Delsarte–Yudin and Cohn–Woo three-point bounds for 51 particles on the sphere S⁴ with the long-range repulsion −√r

N = 51 classical particles lie on the unit sphere in ℝ⁵, and r is the chord between two. The energy E sums −√r over all 1275 pairs, and E₀ is its minimum.

Bounds are rounded outwards (lower ones down, upper ones up). The percentages that pairs and triples leave or close come from the printed bounds.

With t = x·y = 1 − r²/2, a pair has f(t) = −(2 − 2t)^(1/4). The zonal polynomials of S⁴ are P₁ = t, P₂ = (5t² − 1)/4, P₃ = (7t³ − 3t)/4, P₄ = (21t⁴ − 14t² + 1)/8, P₅ = (33t⁵ − 30t³ + 5t)/8, P₆ = (429t⁶ − 495t⁴ + 135t² − 5)/64, … By the addition theorem, each structure factor S_k = 1 + (2/51) Σ_pairs P_k(t) is a sum of squares. For h = Σ c_k P_k,
E = 1300.5 c₀ − 25.5 h(1) + Σ_pairs (f − h) + 25.5 Σ_(k≥1) c_k S_k,
so E₀ ≥ 1300.5 c₀ − 25.5 h(1) if h ≤ f and c₁, c₂, … ≥ 0.

Where should h touch f? The uniform moments are ⟨t^j⟩ = 0, 1/5, 0, 3/35, 0, 1/21, 0, … If S₁ to S_m vanished, a particle's 50 partners would have Σ t^j = 51⟨t^j⟩ − 1 = −1, 46/5, −1, 118/35, −1, 10/7, −1, … up to j = m. Rule m, the Gauss or Radau quadrature for these sums, puts w partners at each root t of a polynomial. As f's derivatives are nonnegative, its Hermite interpolant there is an h ≤ f. Each has c_k ≥ 0, and proves E₀ ≥ 25.5 Σ w f. The last column is the rule's own 1 + Σ w P_(m+1)(t), which no real configuration can make negative. All entries are calculated from the unrounded t and w.
m | polynomial | t (w) | f(t) | lower bound | S_(m+1)
1 | 50t + 1 | −0.020 (50) | −1.195 | −1523.8 | −11
2 | (t + 1)(245t − 41) | −1 (8.02), 0.167 (41.98) | −1.414, −1.136 | −1505.32 | −12
3 | 225t² + 20t − 41 | −0.474 (23.58), 0.385 (26.42) | −1.310, −1.053 | −1497.39 | −4.2
4 | (t + 1)(287t² − 42t − 41) | −1 (2.2), −0.312 (26.89), 0.458 (20.91) | −1.414, −1.273, −1.020 | −1496.018 | −3.5
5 | 217t³ + 70t² − 73t − 10 | −0.706 (8.97), −0.128 (24.49), 0.511 (16.54) | −1.359, −1.225, −0.9942 | −1495.506 | −0.12
6 | (t + 1)(441t³ + 133t² − 147t − 19) | −1 (0.11), −0.693 (9.19), −0.121 (24.27), 0.513 (16.43) | −1.414, −1.356, −1.224, −0.9936 | −1495.499 | 3.7
At m = 7, 21t⁴ + 420t³ + 126t² − 140t − 19 has a root outside (−1, 1). Rule 6 has S₈ = 2.6, S₉ = −1.5, S₁₀ = 0.58, S₁₁ = 1.4, S₁₂ = 1.1. Imposing S_k ≥ 0 up to k = 22 gives −1495.4714.

For an explicit h of degree 5, round the nodes to −0.7, −0.7, −0.1, −0.1, 0.5, 0.5 (doubled where h is tangent). Calculated unrounded and shown to 6 decimals, f's divided differences are
order 0: −1.357906, −1.357906, −1.217883, −1.217883, −1, −1
order 1: 0.199692, 0.233371, 0.276792, 0.363139, 0.5
order 2: 0.056132, 0.072367, 0.143912, 0.228102
order 3: 0.027059, 0.059621, 0.140317
order 4: 0.027135, 0.067247
order 5: 0.033427
h = −1.357906 + 0.199692(t + 0.7) + 0.056132(t + 0.7)² + 0.027059(t + 0.7)²(t + 0.1) + 0.027135(t + 0.7)²(t + 0.1)² + 0.033427(t + 0.7)²(t + 0.1)²(t − 0.5)
= −1.18924 + 0.296655t + 0.108593t² + 0.069806t³ + 0.063904t⁴ + 0.033427t⁵
= −1.162044 + 0.33453 P₁ + 0.120956 P₂ + 0.057254 P₃ + 0.024344 P₄ + 0.008103 P₅.
Here f − h = (t + 0.7)²(t + 0.1)²(t − 0.5)² f⁽⁶⁾(ξ)/720 ≥ 0, h(1) = −0.61686 and E₀ ≥ −1495.51.

Could real particles follow rule 6? Call its shells A, B, C, D. The polynomials ℓ_a = Σ ℓ_ak P_k that are 1 on shell a and 0 on the others are −0.0422 − 0.2333 P₁ − 0.5911 P₂ − 1.4 P₃, 0.2814 − 0.1178 P₁ + 2.3011 P₂ + 2.7003 P₃, 0.3742 − 0.7967 P₁ − 2.9655 P₂ − 1.7947 P₃, 0.3866 + 1.1478 P₁ + 1.2556 P₂ + 0.4943 P₃. Sums of their products would be uniform averages, so a pair in shell c, at t, would carry 51 Σ ℓ_ak ℓ_bk P_k(t)/n_k − ℓ_a(1)δ_bc − ℓ_b(1)δ_ac triangles with the other sides a and b, where n_k = 1, 5, 14, 30 counts harmonics. The table uses the unrounded t and ℓ, and takes each triangle on one of its sides.
ab on c | Gram determinant | count
AA on A | −4 | 2.01
AB on A | −2.866 | −4.58
AC on A | −1.257 | 4.595
AD on A | −0.238 | −2.912
BB on A | −1.921 | 10.791
BC on A | −0.663 | −12.206
BD on A | −0.033 | 15.184
CC on A | −0.059 | 27.228
CD on A | −0.153 | 4.649
DD on A | −1.051 | −0.489
BB on B | −1.106 | −0.409
BC on B | −0.091 | 1.701
BD on B | 0.269 | 6.764
CC on B | 0.47 | 13.531
CD on B | 0.329 | 9.185
DD on B | −0.37 | 0.296
CC on C | 0.952 | 9.782
CD on C | 0.723 | 8.234
DD on C | 0.396 | 4.699
DD on D | 0.481 | 8.331
The count is negative for AB on A, AD on A, BC on A, DD on A and BB on B. The count is positive, although a negative determinant forbids the triangle, for AA on A, AC on A, BB on A, BD on A, CC on A, CD on A, BC on B and DD on B.

For three distinct particles x, y, z let u = x·y, v = x·z, p = y·z − uv and q = (1 − u²)(1 − v²). The zonal polynomials of the azimuths about x become Q₀ = 1, Q₁ = p, Q₂ = (4p² − q)/3, Q₃ = 2p³ − pq, Q₄ = (16p⁴ − 12p²q + q²)/5, Q₅ = (16p⁵ − 16p³q + 3pq²)/3, … Averaged over triples, M_k[i, j] = 49⟨u^i v^j Q_k⟩ + ⟨u^(i+j) (1 − u²)^k⟩ is positive semidefinite, by the same addition theorem, and the Gram determinant requires q ≥ p². A semidefinite program adds this up to total degree D, and interval arithmetic verifies its bound.
D | moments | nearest shells t (w) with w > 0.06, uncertified | lower bound | seconds
12 | 101 | −0.75 (6.3), −0.42 (6.8), −0.22 (2.8), −0.05 (18.2), 0.52 (15.8) | −1495.4691 | 1.9
14 | 146 | …, −0.43 (4.1), −0.26 (7.1), −0.04 (16.3), 0.3 (0.6), 0.52 (15.4) | −1495.4626 | 3.2
16 | 203 | …, −0.39 (6), −0.14 (15.2), 0.08 (6.4), 0.33 (0.5), 0.53 (14.9) | −1495.4541 | 24

The best of 1000 numerical descents has, numerically, 36 kinds of site, with t from −0.971 to 0.633. Its verified energy gives −1495.4541 ≤ E₀ ≤ −1495.3832. Random positions average −1479.48, so the correlation energy (the amount that the upper bound saves) is 15.90. Pairs alone leave 0.55% of the correlation energy. Triples close 2.6% of that at D = 12, 10.0% at D = 14 and 19.6% at D = 16, leaving 0.45%.

At D = 16 the gain over pairs (uncertified) falls to 95% without M₀, 32% without M₁, 49% without M₂, 44% without M₃, 69% without M₄ and 64% without M₅. It stays above 95% without q ≥ p². These tests don't cover the other constraints. S₁ to S₁₀ are 0, 0, 0, 0.0012, 0, 0.43, 3.3, 1.6, 0.052, 0.54 in the relaxed optimum (where 0 means under 10⁻⁴) and 8.7×10⁻¹⁰, 0.00011, 0.0011, 0.0069, 0.052, 0.78, 2.8, 1.4, 0.34, 0.65 in the trial. On the trial, the certificate's slack comes from penalized triangles (30%), M₅ (21%), M₄ (15%), M₂ (14%), M₃ (10%), M₁ (6%) and smaller terms (4%). No pair's slack can exceed the gap, so interval bounds on it show that a ground state has every r ≥ 0.18.